Two-dimensional H in a trap and in an electric field of 0.3, odd in x: finding a lower bound with a short, complete proof

An electron moves in the xz plane at distance r from a nucleus of charge 1 fixed at the origin. A harmonic trap of frequency 0.4 is centred on the origin. An electric field of 0.3 is parallel to z. E is the lowest level that is odd in x. In atomic units
  H = −∇²/2 + V, with V = −1/r + 3z/10 + 2r²/25.
A large variational calculation gives a computed E, which guides the searches but is not used in the proofs. The task is to prove a lower bound without a basis set, and to find an upper bound.

The configurations are |z| ≤ r. The lowest state is unique and has no nodes beyond those that its symmetry forces, so it is χ times a function of r and z, where χ = x. As ∇²χ = 0, ∇²(χf) = χΔf, where Δf = ∇²f + 2∇χ·∇f/χ. Then
  |∇r|² = 1, |∇z|² = 1, ∇r·∇z = z/r, Δr = 3/r, Δz = 0.

The local energy of φ = χ exp(−S) is
  W = Hφ/φ = V + ΔS/2 − |∇S|²/2.
For any state ψ of this form, integration by parts gives ⟨ψ|H − W|ψ⟩ = ∫|∇ψ − ψ∇φ/φ|²/2 ≥ 0, so E ≥ inf W (Barta's inequality). Here S must be finite inside the region. It may have cusps, but no kink across a line, which would add a delta function to W. To be checked by hand, the proof must be short, so allow at most 20 terms in the numerator of W minus a constant, as one fraction in r and z. Limits are for ε → 0⁺. Proved bounds are rounded outwards.

A beam search adds simple terms to S one at a time, within that limit, with constants sized from the variational calculation. At each step it keeps up to three forms of S, judged by their gap to the computed E and the length of the numerator, and in all it tries about 120. The steps below retrace the start of the winning form, and show in hindsight that all but the last fall short of the final bound. Each new term is compared with others that are picked afterwards, from those that do clearly worse, or from the best few of those that are too long for the search.

Start with S = αr + βz, for which
  W = (3α − 2)/(2r) − α²/2 − β²/2 − αβz/r + 3z/10 + 2r²/25.
A search over simple configurations finds a few that bound inf W from above.
  At r = 1, z = 1 (along +z), W is W₁ = −α²/2 − αβ − β²/2 + 3α/2 − 31/50.
  At r = 2, z = −2 (along −z), W is W₂ = −α²/2 + αβ − β²/2 + 3α/4 − 39/50.
So inf W ≤ W₁/3 + 2W₂/3 = −α²/2 + αβ/3 − β²/2 + α − 109/150 = −197/1200 − (3α − β − 3)²/18 − (8β − 3)²/144. Whatever the coefficients, that is at most −0.16.

Some candidates for a term γf, with all the coefficients optimized (computed):
  f | terms in the numerator | best γ | inf W
  ln(2 + r + z) | 17 | 0.53 | −0.163
  z³/(5 + r)³ | 40 | 3.3 | −0.165
  r² − z² | 8 | 0.092 | −0.107
  r² | 6 | 0.10 | −0.117
  z³/r² | 11 | no gain (meaning under about 1% of what is left to gain)
The winning form has f = r² − z², for which Δf = 6, so that S = αr + βz + γ(r² − z²) and
  W = (3α − 2)/(2r) + 3γ + 3z/10 + 2r²/25 − (α + 2γr)²/2 − (β − 2γz)²/2 − z(α + 2γr)(β − 2γz)/r.
A search over simple configurations finds one that bounds inf W from above.
  At r = 1.5, z = −0.5 (at 109° to +z), W is W₁ = −α²/2 + αβ/3 − 8αγ/3 − β²/2 − 4γ² + α + 3γ − 191/300.
So inf W ≤ W₁ = −89/1200 − (3α − β + 8γ − 3)²/18 − (8β + 8γ − 3)²/144. Whatever the coefficients, that is at most −0.074.

Some candidates for a term δf, with all the coefficients optimized (computed):
  f | terms in the numerator | best δ | inf W
  rz | 10 | −0.046 | −0.089
  z² | 8 | 0.080 | −0.049
  r²/(5 + r) | 20 | 0.73 | −0.067
  z³/(5 + r) | 34 | −0.14 | −0.061
  z²/(5 + r)² | 34 | 3.2 | −0.077
  z²/r | 13 | 0.038 | −0.097
The winning form has f = z², for which Δf = 2, so that S = αr + βz + γ(r² − z²) + δz² and
  W = (3α − 2)/(2r) + 3γ + δ + 3z/10 + 2r²/25 − (α + 2γr)²/2 − (β − 2γz + 2δz)²/2 − z(α + 2γr)(β − 2γz + 2δz)/r.
A search over simple configurations finds a few that bound inf W from above.
  At r = 2.5, z = −1.5 (at 127° to +z), W is W₁ = −α²/2 + 3αβ/5 − 16αγ/5 − 9αδ/5 − β²/2 + 3βδ − 8γ² − 9δ²/2 + 3α/5 + 3γ + δ − 7/20.
  At r = 0.5, z = 0.5 (along +z), W is W₂ = −α²/2 − αβ − αδ − β²/2 − βδ − δ²/2 + 3α + 3γ + δ − 183/100.
So inf W ≤ 5W₁/6 + W₂/6 = −α²/2 + αβ/3 − 8αγ/3 − 5αδ/3 − β²/2 + 7βδ/3 − 20γ²/3 − 23δ²/6 + α + 3γ + δ − 179/300 = −41/1200 − (3α − β + 8γ + 5δ − 3)²/18 − (8β + 8γ − 16δ − 3)²/144 − 2(2γ − δ)²/3. Whatever the coefficients, that is at most −0.034.

Some candidates for a term ηf, with all the coefficients optimized (computed):
  f | terms in the numerator | best η | inf W
  z³/r² | 16 | −0.018 | −0.037
  rz | 10 | 0.045 | −0.024
  z²/(2 + r)² | 34 | −0.48 | −0.032
  z³/r | 15 | −0.015 | −0.038
The winning form has f = rz, for which Δf = 5z/r, so that S = αr + βz + γ(r² − z²) + δz² + ηrz.
The winning form has one more term, ln(1 + r), which raises inf W to about −0.012 (computed). But no short proof is found beyond this step, so stop here.
This step's optimum has α ≈ 0.667, β ≈ 0.442, γ ≈ 0.132, δ ≈ 0.119 and η ≈ 0.0448. To leave room to round the coefficients, aim for E ≥ −0.03. The best bound proved along the way is E ≥ −0.015, with S = 33r/100 + 41z/100 + 7(r² − z²)/40 + 31z²/200 + 9rz/200 + 23 ln(1 + r)/50, but its proof is not short enough to check by hand.

Round the coefficients to fractions one at a time, optimizing the rest again. Repeat with larger denominators, and keep the shortest proof found. With S = 167r/250 + 109z/250 + 67(r² − z²)/500 + 3z²/25 + 11rz/250,
  ∂S/∂r = 167/250 + 67r/250 + 11z/250
  ∂S/∂z = 109/250 + 11r/250 − 7z/250
  ΔS = 501/(250r) + 261/250 + 11z/(50r)
Multiply W + 0.03 by D = 125000r, which is positive, one part at a time:
  D(V + 0.03) = −125000 + 3750r + 37500rz + 10000r³
  DΔS/2 = 125250 + 65250r + 13750z
  D|∇S|²/2 = r(167 + 67r + 11z)² + 2z(109 + 11r − 7z)(167 + 67r + 11z) + r(109 + 11r − 7z)²
    = 39770r + 36406z + 24776r² + 20428rz + 60z² + 4610r³ + 2794r²z − 526rz² − 154z³
  N = D(W + 0.03) = 250 + 29230r − 22656z − 24776r² + 17072rz − 60z² + 5390r³ − 2794r²z + 526rz² + 154z³
Put z = 2rv − r, with r ≥ 0 and 0 ≤ v ≤ 1. Then
  N = 250 + 51886r − 41908r² − 45312rv + 8556r³ + 34384r²v − 6768r³v − 240r²v² + 256r³v² + 1232r³v³
    Its terms come closest to cancelling near r = 2.4, v = 0.26, so try simple squares, including some that are small there, and choose among them by linear programming:
    = 1940r(1 − v)(5 − 2r)² + 3r(2 − r)²(259 + 300v) + (164 + 204r + 183rv)(2 − 3rv)²/3 + 4r³(1 − v)³(4 + 35v) + 94/3 + 6r + 3r³ + 16r³v² + 279r³v³ + 140r³v⁴
In the final forms, every term is a product of squares and of factors that are nonnegative in the allowed ranges, so W ≥ −0.03 everywhere, and E ≥ −0.03.

For an upper bound, try ψ = χP exp(−S), with S = αr and P a polynomial. With the parameters optimized (computed), a constant polynomial gives 0.1967. Add up to three more terms, one at a time, for as long as each closes at least 5% of the gap to the computed E and leaves the working short.
For the first of them, eight candidates are tried. The best, and a few of those that do clearly worse, would give:
  r³: 0.1791
  rz²: 0.1909
  r²z: 0.1627
  z: 0.0823
Keep z.
The other seven are tried for the next term, and are listed in the same way:
  rz: 0.0776
  z²: 0.0673
  r²z: 0.0755
  r: 0.0707
  r³: 0.0790
Keep z².
The other six are tried for the next term, and are listed in the same way:
  r²: 0.0611
  rz: 0.0671
  r: 0.0620
  rz²: 0.0558
  r²z: 0.0670
Keep rz².

Take S = 6r/5 and P = 18 − 11z + 6z² − rz². By the variational principle E ≤ ⟨WP² + |∇P|²/2⟩/⟨P²⟩, where ⟨X⟩ is the mean of X with weight |χ|² exp(−2S). Here
  W = V + ΔS/2 − |∇S|²/2 = 4/(5r) − 18/25 + 3z/10 + 2r²/25
  P² = 324 − 396z + 337z² − 36rz² − 132z³ + 22rz³ + 36z⁴ − 12rz⁴ + r²z⁴
  |∇P|²/2 = 121/2 − 132z + 22rz + 11z³/r + 72z² − 24rz² − 12z⁴/r + 2r²z² + 5z⁴/2
Averaged over directions with weight |χ|², z → 0, z² → r²/4, z³ → 0, z⁴ → r⁴/8 and z⁵ → 0. The radial integral has the weight r³, with r from 0 to ∞. Every integrand is then a polynomial times an exponential, and ∫rⁿ exp(−kr) = n!/kⁿ⁺¹.
With the exact means, ⟨P²⟩ ≈ 565.3 and ⟨WP² + |∇P|²/2⟩ ≈ 32.63, which proves E ≤ 0.0578.

Together, −0.03 ≤ E ≤ 0.0578, a window of 0.0878.